Two equal rooms joined by two doors

The hard box 0 < x < 12, 0 < y < 9 has a thin hard wall at x = 6, open for 0 < y < 3 and 4 < y < 7. Bound the lowest levels of the continuum −∇².

Bounds, including those on the lowest level's shift, are rounded outwards (lower ones down, upper ones up). Gaps and the shift come from the printed numbers.

Without the wall, the first levels are 25π²/1296 = 0.1904 and 13π²/324 = 0.396003. With the doors shut, the first is 13π²/324 = 0.396003. At energy E, the mode sin qy with q = mπ/9 has κ = √(q² − E), and with unit value at the wall and zero at both ends, its slope drops there by D = 2κ coth 6κ.

Weinstein's method lowers the levels by relaxing ψ = 0 on the wall to the single condition ∫gψ dy = 0. Take g = 9 on (3, 3.25), 5 on (3.25, 3.75), 12 on (3.75, 4), 10 on (7, 7.25) and 2 on (7.25, 9), so that G = ∫g sin qy dy = [9 cos(3q) − 4 cos(13q/4) + 7 cos(15q/4) − 12 cos(4q) + 10 cos(7q) − 8 cos(29q/4) − 2 cos(9q)]/q. At E = 0.308:

m | κ | D | G | G²/D ≤
1 | 0.431455i | −1.3984 | 9.8270 | −69.05
2 | 0.42354 | 0.8577 | 0.409 | 0.20
3 | 0.8880 | 1.776 | 0.805 | 0.37
4 | 1.28123 | 2.5625 | −10.5757 | 43.65
5 | 1.6547 | 3.309 | 1.272 | 0.49
6 | 2.0195 | 4.039 | 5.474 | 7.42
7 | 2.3796 | 4.759 | 2.556 | 1.38
8 | 2.737 | 5.474 | −0.735 | 0.10
9 | 3.092 | 6.184 | −4.954 | 3.97
10 | 3.4463 | 6.893 | −1.177 | 0.21

The later terms add at most 10.54, for a total of at most −0.72. A negative total means that the constraint removes the one level below E, so λ₁ ≥ 0.308. From above, let ψ solve −∇²ψ = Eψ in each room. Across the doors it is piecewise linear, with 0 at the ends and 3 at 1.5, 3 at 2.5, 5 at 4.5, 6 at 5.5 and 4 at 6.5. Its transform is F = [2 sin(3q/2) + 6 sin(5q/2) − 6 sin(3q) − 10 sin(4q) + 9 sin(9q/2) + 3 sin(11q/2) + 6 sin(13q/2) − 8 sin(7q)]/q². At E = 0.32:

m | κ | D | F | F²D ≤
1 | 0.445144i | −1.7495 | 14.9785 | −392.5
2 | 0.4091 | 0.8304 | −1.917 | 3.1
3 | 0.8813 | 1.763 | −0.700 | 0.9
4 | 1.2765 | 2.553 | 9.770 | 243.7
5 | 1.651 | 3.302 | −0.096 | 0.1
6 | 2.0166 | 4.033 | −4.146 | 69.4
7 | 2.377 | 4.754 | −0.617 | 1.9
8 | 2.7346 | 5.469 | −0.153 | 0.2
9 | 3.090 | 6.180 | 1.621 | 16.3
10 | 3.4445 | 6.889 | −0.018 | 0.1

The later terms add at most 51.2, for a total of at most −5.6. This has the sign of ∫|∇ψ|² − Eψ², so λ₁ ≤ 0.32. With several functions of each kind the sums become matrices, whose negative eigenvalues count the levels. The first row below starts afresh, with a constant g on each piece of wall and a single hat function in each door, and later rows subdivide these, most finely near the wall's tips. Levels that the first row already fixes to within 0.05% are left out.

functions g, ψ | λ₁ | λ₃ | λ₅ | λ₁'s gap/shift | time
2, 2 | 0.299 to 0.336 | 0.641 to 0.692 | 0.887 to 0.972 | 44% | 0.2 s
8, 8 | 0.3097 to 0.3162 | 0.6624 to 0.6699 | 0.908 to 0.924 | 7.8% | 0.2 s
15, 18 | 0.3118 to 0.3135 | 0.6646 to 0.6665 | 0.9135 to 0.9174 | 2.0% | 0.2 s
32, 38 | 0.31252 to 0.31267 | 0.6653 to 0.6656 | 0.9150 to 0.9155 | 0.18% | 0.5 s

The shift of λ₁ from the shut room is 0.08333 to 0.08349, and the table divides by the first. This shift is also the splitting from the lowest odd state, since that ignores the doors.